Staging in an intercalation compound, with V₃, V₄, V₅, V₆, V₇, W and μ

Each gallery of an infinite layered host is empty or full, n = 0 or 1, and full galleries must be at least 3 apart. The energy is the sum over i of w = V₃nᵢ₋₃nᵢ + V₄nᵢ₋₄nᵢ + V₅nᵢ₋₅nᵢ + V₆nᵢ₋₆nᵢ + V₇nᵢ₋₇nᵢ + Wnᵢ₋₆nᵢ₋₃nᵢ − μnᵢ. Bound the least energy per gallery, E₀, over all sequences, for (V₃, V₄, V₅, V₆, V₇, W, μ) = (2, 7, 8, 2, 2, 1, 9), (1, 3, 2, −1, 2, 2, 3) and (−1, 4, 3, 3, 2, 1, 5).

A sequence is a walk v → v′ on 19 states, the last seven symbols, and w(x) is the cost of appending x, with × if that is forbidden. For any function u, u(v′) − u(v) telescopes, so E₀ ≥ min [w + u(v′) − u(v)] over all steps. Any cycle's mean cost is an upper bound, and the best u reaches the minimum mean cycle.

For (2, 7, 8, 2, 2, 1, 9), no step is cheaper than appending 1 to 0000000, so E₀ ≥ −9. Let fₖ(v) = min [w + fₖ₋₁(v′)], with f₀ = 0, be the least cost of k steps from v.

v | w(0) | w(1) | f₁ | f₂ | f₃ | f₄ | f₅ | f₆ | f₇ | f₈
0000000 | 0 | −9 | −9 | −9 | −9 | −16 | −16 | −16 | −20 | −20
0000001 | 0 | × | 0 | 0 | −7 | −7 | −7 | −11 | −11 | −11
0000010 | 0 | × | 0 | −7 | −7 | −7 | −11 | −11 | −11 | −15
0000100 | 0 | −7 | −7 | −7 | −7 | −11 | −11 | −11 | −15 | −15
0001000 | 0 | −2 | −2 | −2 | −7 | −7 | −9 | −14 | −14 | −16
0001001 | 0 | × | 0 | 0 | −4 | −4 | −4 | −8 | −8 | −9
0010000 | 0 | −1 | −1 | −7 | −7 | −9 | −14 | −14 | −16 | −18
0010001 | 0 | × | 0 | 0 | −5 | −5 | −5 | −9 | −9 | −9
0010010 | 0 | × | 0 | −4 | −4 | −4 | −8 | −8 | −9 | −14
0100000 | 0 | −7 | −7 | −7 | −9 | −14 | −14 | −16 | −18 | −18
0100001 | 0 | × | 0 | 0 | −7 | −7 | −7 | −11 | −11 | −11
0100010 | 0 | × | 0 | −5 | −5 | −5 | −9 | −9 | −9 | −14
0100100 | 0 | −4 | −4 | −4 | −4 | −8 | −8 | −9 | −14 | −14
1000000 | 0 | −7 | −7 | −9 | −9 | −14 | −16 | −16 | −18 | −20
1000001 | 0 | × | 0 | 0 | −7 | −7 | −7 | −11 | −11 | −11
1000010 | 0 | × | 0 | −7 | −7 | −7 | −11 | −11 | −11 | −15
1000100 | 0 | −5 | −5 | −5 | −5 | −9 | −9 | −9 | −14 | −14
1001000 | 0 | 0 | 0 | −1 | −7 | −7 | −9 | −14 | −14 | −16
1001001 | 0 | × | 0 | 0 | −4 | −4 | −4 | −8 | −8 | −9

Cutting the walk into free pieces of k steps gives E₀ ≥ min fₖ/k = −9, −9/2, −3, −4, −16/5, −8/3, −20/7, −5/2. Karp's algorithm finds the cycle (000001001), which gives E₀ ≤ −14/9, leaving gaps of 479%, 189%, 93%, 157%, 106%, 71%, 84%, 61%. Gaps are relative to the full range of the energy per gallery, from the minimum to the maximum mean cycle, 14/9. Take u = min [fₖ + (14/9)k] over k = 0 to 8. Then no excess Δ = w + u(v′) − u(v) + 14/9 is negative:

v | u | Δ(0) | Δ(1)
0000000 | −88/9 | 14/9 | 0
0000001 | −7/3 | 0 | ×
0000010 | −35/9 | 0 | ×
0000100 | −49/9 | 7/3 | 0
0001000 | −14/3 | 0 | 35/9
0001001 | 0 | 0 | ×
0010000 | −56/9 | 0 | 40/9
0010001 | −1/3 | 0 | ×
0010010 | −14/9 | 0 | ×
0100000 | −70/9 | 10/9 | 0
0100001 | −7/3 | 0 | ×
0100010 | −17/9 | 0 | ×
0100100 | −28/9 | 0 | 2/3
1000000 | −74/9 | 0 | 4/9
1000001 | −7/3 | 0 | ×
1000010 | −35/9 | 0 | ×
1000100 | −31/9 | 1/3 | 0
1001000 | −14/3 | 0 | 53/9
1001001 | 0 | 0 | ×

Δ vanishes along 0001001 → 0010010 → 0100100 → 1001000 → 0010000 → 0100000 → 1000001 → 0000010 → 0000100 → 0001001, which repeats (000001001), with spacings 6 and 3, so E₀ = (V₃ + V₆ − 2μ)/9 = −14/9. No other cycle ties. A cheapest fault, …(000001001) 001000001001 (000001001)…, pays 2/3 on 0100100 → 1001001. Now vary μ alone. As E₀ is concave, certificates at the crossings and limits (not shown) prove the whole table.

a ground state | E₀ | range
(0) | 0 | μ ≤ 0
(00000001) | −μ/8 | 0 ≤ μ ≤ 16/5
(00000001001) | (2 − 2μ)/11 | 16/5 ≤ μ ≤ 13/2
(000001001) | (4 − 2μ)/9 | 13/2 ≤ μ ≤ 11
(001) | (5 − μ)/3 | μ ≥ 11

For (1, 3, 2, −1, 2, 2, 3), no step is cheaper than appending 1 to 0100000, so E₀ ≥ −1 − 3 = −4.

v | w(0) | w(1) | f₁ | f₂ | f₃ | f₄ | f₅
0000000 | 0 | −3 | −3 | −3 | −3 | −5 | −5
0000001 | 0 | × | 0 | 0 | −2 | −2 | −2
0000010 | 0 | × | 0 | −2 | −2 | −2 | −4
0000100 | 0 | −2 | −2 | −2 | −2 | −4 | −4
0001000 | 0 | 0 | 0 | −1 | −4 | −4 | −4
0001001 | 0 | × | 0 | 0 | −1 | −1 | −1
0010000 | 0 | −1 | −1 | −4 | −4 | −4 | −6
0010001 | 0 | × | 0 | 0 | 0 | 0 | −1
0010010 | 0 | × | 0 | −1 | −1 | −1 | −4
0100000 | 0 | −4 | −4 | −4 | −4 | −6 | −6
0100001 | 0 | × | 0 | 0 | −2 | −2 | −2
0100010 | 0 | × | 0 | 0 | 0 | −1 | −4
0100100 | 0 | −1 | −1 | −1 | −1 | −4 | −4
1000000 | 0 | −1 | −1 | −3 | −3 | −3 | −5
1000001 | 0 | × | 0 | 0 | −2 | −2 | −2
1000010 | 0 | × | 0 | −2 | −2 | −2 | −4
1000100 | 0 | 0 | 0 | 0 | −1 | −4 | −4
1001000 | 0 | 2 | 0 | −1 | −4 | −4 | −4
1001001 | 0 | × | 0 | 0 | −1 | −1 | −1

So E₀ ≥ min fₖ/k = −4, −2, −4/3, −3/2, −6/5. Karp's algorithm finds the cycle (000001), which gives E₀ ≤ −2/3, leaving gaps of 350%, 140%, 70%, 88%, 56%. Gaps are relative to the full range, 20/21. Take u = min [fₖ + (2/3)k] over k = 0 to 5. Then no excess Δ = w + u(v′) − u(v) + 2/3 is negative:

v | u | Δ(0) | Δ(1)
0000000 | −7/3 | 2/3 | 0
0000001 | 0 | 0 | ×
0000010 | −2/3 | 0 | ×
0000100 | −4/3 | 0 | 0
0001000 | −2 | 0 | 8/3
0001001 | 0 | 0 | ×
0010000 | −8/3 | 0 | 7/3
0010001 | 0 | 0 | ×
0010010 | −2/3 | 0 | ×
0100000 | −10/3 | 7/3 | 0
0100001 | 0 | 0 | ×
0100010 | −2/3 | 0 | ×
0100100 | −4/3 | 0 | 1
1000000 | −5/3 | 0 | 4/3
1000001 | 0 | 0 | ×
1000010 | −2/3 | 0 | ×
1000100 | −4/3 | 0 | 2
1001000 | −2 | 0 | 14/3
1001001 | 0 | 0 | ×

Δ vanishes along 1000001 → 0000010 → 0000100 → 0001000 → 0010000 → 0100000 → 1000001, which repeats (000001), which is stage 6, so E₀ = (V₆ − μ)/6 = −2/3. Other cycles, such as (000001001), have no excess either. In all, 11 steps on 10 states lie on such cycles. The largest eigenvalue of their adjacency matrix is the root 1.0983 of x⁹ − x³ − 1, whose logarithm, 0.094, is the residual entropy per gallery. Now vary μ alone.

a ground state | E₀ | range
(0) | 0 | μ ≤ −1
(000001) | (−1 − μ)/6 | −1 ≤ μ ≤ 3
(000001001) | −2μ/9 | 3 ≤ μ ≤ 6
(001) | (2 − μ)/3 | μ ≥ 6

For (−1, 4, 3, 3, 2, 1, 5), no step is cheaper than appending 1 to 0000100, so E₀ ≥ −1 − 5 = −6.

v | w(0) | w(1) | f₁ | f₂ | f₃ | f₄ | f₅ | f₆ | f₇
0000000 | 0 | −5 | −5 | −5 | −5 | −11 | −11 | −11 | −13
0000001 | 0 | × | 0 | 0 | −6 | −6 | −6 | −8 | −8
0000010 | 0 | × | 0 | −6 | −6 | −6 | −8 | −8 | −8
0000100 | 0 | −6 | −6 | −6 | −6 | −8 | −8 | −8 | −10
0001000 | 0 | −1 | −1 | −2 | −2 | −5 | −8 | −8 | −9
0001001 | 0 | × | 0 | 0 | −2 | −2 | −2 | −4 | −4
0010000 | 0 | −2 | −2 | −2 | −3 | −8 | −8 | −9 | −11
0010001 | 0 | × | 0 | 0 | −4 | −4 | −4 | −6 | −6
0010010 | 0 | × | 0 | −2 | −2 | −2 | −4 | −4 | −8
0100000 | 0 | −2 | −2 | −3 | −5 | −8 | −9 | −11 | −11
0100001 | 0 | × | 0 | 0 | −6 | −6 | −6 | −8 | −8
0100010 | 0 | × | 0 | −4 | −4 | −4 | −6 | −6 | −8
0100100 | 0 | −2 | −2 | −2 | −2 | −4 | −4 | −8 | −8
1000000 | 0 | −3 | −3 | −5 | −5 | −9 | −11 | −11 | −11
1000001 | 0 | × | 0 | 0 | −6 | −6 | −6 | −8 | −8
1000010 | 0 | × | 0 | −6 | −6 | −6 | −8 | −8 | −8
1000100 | 0 | −4 | −4 | −4 | −4 | −6 | −6 | −8 | −8
1001000 | 0 | 1 | 0 | −2 | −2 | −3 | −8 | −8 | −9
1001001 | 0 | × | 0 | 0 | −2 | −2 | −2 | −4 | −4

So E₀ ≥ min fₖ/k = −6, −3, −2, −11/4, −11/5, −11/6, −13/7. Karp's algorithm finds the cycle (00001001), which gives E₀ ≤ −1, leaving gaps of 500%, 200%, 100%, 175%, 120%, 83%, 86%. Gaps are relative to the full range, 1. Take u = min [fₖ + k] over k = 0 to 7. Then no excess Δ = w + u(v′) − u(v) + 1 is negative:

v | u | Δ(0) | Δ(1)
0000000 | −7 | 1 | 0
0000001 | −3 | 0 | ×
0000010 | −4 | 0 | ×
0000100 | −5 | 3 | 0
0001000 | −3 | 0 | 2
0001001 | 0 | 0 | ×
0010000 | −4 | 0 | 0
0010001 | −1 | 0 | ×
0010010 | −1 | 0 | ×
0100000 | −5 | 0 | 1
0100001 | −3 | 0 | ×
0100010 | −2 | 0 | ×
0100100 | −2 | 0 | 1
1000000 | −6 | 0 | 1
1000001 | −3 | 0 | ×
1000010 | −4 | 0 | ×
1000100 | −3 | 1 | 0
1001000 | −3 | 0 | 4
1001001 | 0 | 0 | ×

Δ vanishes along 0001001 → 0010010 → 0100100 → 1001000 → 0010000 → 0100001 → 1000010 → 0000100 → 0001001, which repeats (00001001), with spacings 5 and 3, so E₀ = (V₃ + V₅ − 2μ)/8 = −1. Other cycles, such as (00000001001), have no excess either. In all, 14 steps on 13 states lie on such cycles. The largest eigenvalue of their adjacency matrix is the root 1.0764 of x¹¹ − x³ − 1, whose logarithm, 0.074, is the residual entropy per gallery. Now vary μ alone.

a ground state | E₀ | range
(0) | 0 | μ ≤ −1/2
(00000001001) | (−1 − 2μ)/11 | −1/2 ≤ μ ≤ 5
(00001001) | (1 − μ)/4 | 5 ≤ μ ≤ 9
(001) | (3 − μ)/3 | μ ≥ 9